Which solvable potential comes closest to a Green–Sellin–Zachor potential?

In the continuum in three dimensions, H = −½∇² + V(r) in atomic units, with V(r) = −(1 + 30/(1 + 0.5(e^(2r) − 1)))/r. With n radial nodes, bound the levels (n = 0, ℓ = 3), (n = 1, ℓ = 2), (n = 0, ℓ = 6) and (n = 2, ℓ = 3) by pointwise comparison with solvable potentials. Errors, in brackets, are relative to the binding energy.

Bounds are rounded outwards (lower ones down, upper ones up). Errors and the gap come from the printed numbers; errors marked "under" are worst cases, rounded up.

Let U be V plus the centrifugal term. If U − W ≥ c everywhere, min–max puts each level above c plus W's level, and U − W ≤ c puts it below. Each c is proved in interval arithmetic, for rounded parameters. Only some of the forms tried are listed. On each side the last is the best, leaving aside any that barely improves on a simpler one. Errors are measured from the middle of the node count's interval.

For n = 0, ℓ = 3, U = −(1 + 30/(1 + 0.5(e^(2r) − 1)))/r + 6/r², and a validated node count gives −3.5031 < E < −3.5030.
- The Pöschl–Teller form, W = ½[α²s(s − 1)/sinh²(αr) − α²b(b + 1) sech²(αr)], has the level ½[−α²(b − s − 2n)²] if b > s + 2n. With α = 2.1, s = 2.64 and b = 3.85: W = 9.546768/sinh²(2.1r) − 41.1728625 sech²(2.1r) and U − W ≥ −0.56, tightest at r ≈ 0.35 and 0.77. Adding ½[−(2.1·1.21)²] ≈ −3.228 gives E ≥ −3.79 (8.2%).
- Pöschl–Teller, with α = 2.4, s = 4 and b = 4.95: W = 34.56/sinh²(2.4r) − 84.8232 sech²(2.4r) and U − W ≤ 0.475, tightest at r ≈ 0.52 and 2.0. Adding ½[−(2.4·0.95)²] ≈ −2.599 gives E ≤ −2.12 (39%).
- The Coulomb form, W = ½[s(s − 1)/r² − b/r], has the level ½[−b²/(2n + 2s)²]. With s = 4 and b = 56.1: W = 6/r² − 28.05/r and U − W ≤ 21.95, tightest at r ≈ 0.57. Adding ½[−(56.1/8)²] ≈ −24.588 gives E ≤ −2.63 (25%).
- The Eckart form, W = ½[s(s − 1)α²/sinh²(αr) − bα coth(αr)], has the level ½[−b²/(2n + 2s)² − α²(n + s)²] if b > 2α(n + s)². With α = 1.3, s = 4.12 and b = 69.8: W = 10.861968/sinh²(1.3r) − 45.37 coth(1.3r) and U − W ≤ 46.763, tightest at r ≈ 0.82. Adding ½[−(69.8/8.24)² − 5.356²] ≈ −50.2212 gives E ≤ −3.458 (1.3%).
- From above, the search found no gain from moving s away from 4 in the Coulomb form.
The gap is 9.5%. This is how far the two best curves lie from U:
r | 0.28 | 0.43 | 0.64 | 0.93 | 1.3
probability inside r | 2% | 15% | 50% | 85% | 98%
Pöschl–Teller, below | 0.652 | 0.172 | 0.081 | 0.115 | 0.681
Eckart, above | 0.060 | 0.037 | 0.025 | 0.011 | 0.190

For n = 1, ℓ = 2, U = −(1 + 30/(1 + 0.5(e^(2r) − 1)))/r + 3/r², and a validated node count gives −4.5819 < E < −4.5818.
- Pöschl–Teller, with α = 2.5, s = 1.77 and b = 4.59: W = 4.2590625/sinh²(2.5r) − 80.1815625 sech²(2.5r) and U − W ≥ −3.831, tightest at r ≈ 0.17 and 0.78. Adding ½[−(2.5·0.82)²] ≈ −2.101 gives E ≥ −5.94 (30%).
- Eckart, with α = 1.3, s = 3 and b = 66.8: W = 5.07/sinh²(1.3r) − 43.42 coth(1.3r) and U − W ≥ 43.205, tightest at r ≈ 0.56. Adding ½[−(66.8/8)² − 5.2²] ≈ −48.381 gives E ≥ −5.18 (13%).
- Coulomb, with s = 3 and b = 56.3: W = 3/r² − 28.15/r and U − W ≤ 22.125, tightest at r ≈ 0.56. Adding ½[−(56.3/8)²] ≈ −24.763 gives E ≤ −2.63 (43%).
- Eckart, with α = 1.2, s = 3.05 and b = 65.6: W = 4.5018/sinh²(1.2r) − 39.36 coth(1.2r) and U − W ≤ 40.1052, tightest at r ≈ 0.18 and 0.87. Adding ½[−(65.6/8.1)² − 4.86²] ≈ −44.6048 gives E ≤ −4.499 (1.8%).

For n = 0, ℓ = 6, U = −(1 + 30/(1 + 0.5(e^(2r) − 1)))/r + 21/r², and a validated node count gives −0.0102040817 < E < −0.0102040816.
- Pöschl–Teller, with α = 0.02, s = 4.7 and b = 8.32: W = 0.003478/sinh²(0.02r) − 0.01550848 sech²(0.02r) and U − W ≥ −0.0076307, tightest at r ≈ 35 and 62. Adding ½[−(0.02·3.62)²] ≈ −0.0026209 gives E ≥ −0.010252 (0.47%).
- The oscillator form, W = ½[s(s − 1)/r² + b²r²], has the level ½[b(4n + 2s + 1)]. With s = 7 and b = 0.00242: W = 21/r² + 0.0000029282r² and U − W ≤ −0.02703, tightest at r ≈ 56. Adding ½[0.00242·15] ≈ 0.01815 gives E ≤ −0.0088 (14%).
- Pöschl–Teller, with α = 0.015, s = 7 and b = 16.2: W = 0.004725/sinh²(0.015r) − 0.031347 sech²(0.015r) and U − W ≤ 0.000168, tightest at r ≈ 53. Adding ½[−(0.015·9.2)²] ≈ −0.009522 gives E ≤ −0.00935 (8.4%).
- Coulomb, with s = 7 and b = 2: W = 21/r² − 1/r and U − W ≤ 0, tightest at r = ∞. Adding ½[−(2/14)²] ≈ −0.010204081633 gives E ≤ −0.01020408163 (under 7×10⁻⁷%).

For n = 2, ℓ = 3, U = −(1 + 30/(1 + 0.5(e^(2r) − 1)))/r + 6/r², and a validated node count gives −0.02002 < E < −0.02001.
- The search found no useful lower bound of this kind.
- Oscillator, with s = 4 and b = 0.0016: W = 6/r² + 0.00000128r² and U − W ≤ −0.02051, tightest at r ≈ 73. Adding ½[0.0016·17] ≈ 0.01360 gives E ≤ −0.0069 (66%).
- Pöschl–Teller, with α = 0.014, s = 4 and b = 17.2: W = 0.001176/sinh²(0.014r) − 0.03067792 sech²(0.014r) and U − W ≤ 0.00001, tightest at r ≈ 56 and ∞. Adding ½[−(0.014·9.2)²] ≈ −0.00829 gives E ≤ −0.0082 (59%).
- Coulomb, with s = 4 and b = 2: W = 6/r² − 1/r and U − W ≤ 0, tightest at r = ∞. Adding ½[−(2/12)²] ≈ −0.01389 gives E ≤ −0.0138 (31%).

By these comparisons, the step from (n = 1, ℓ = 2) up to (n = 0, ℓ = 3) is between 0.7 and 1.8, which proves their order.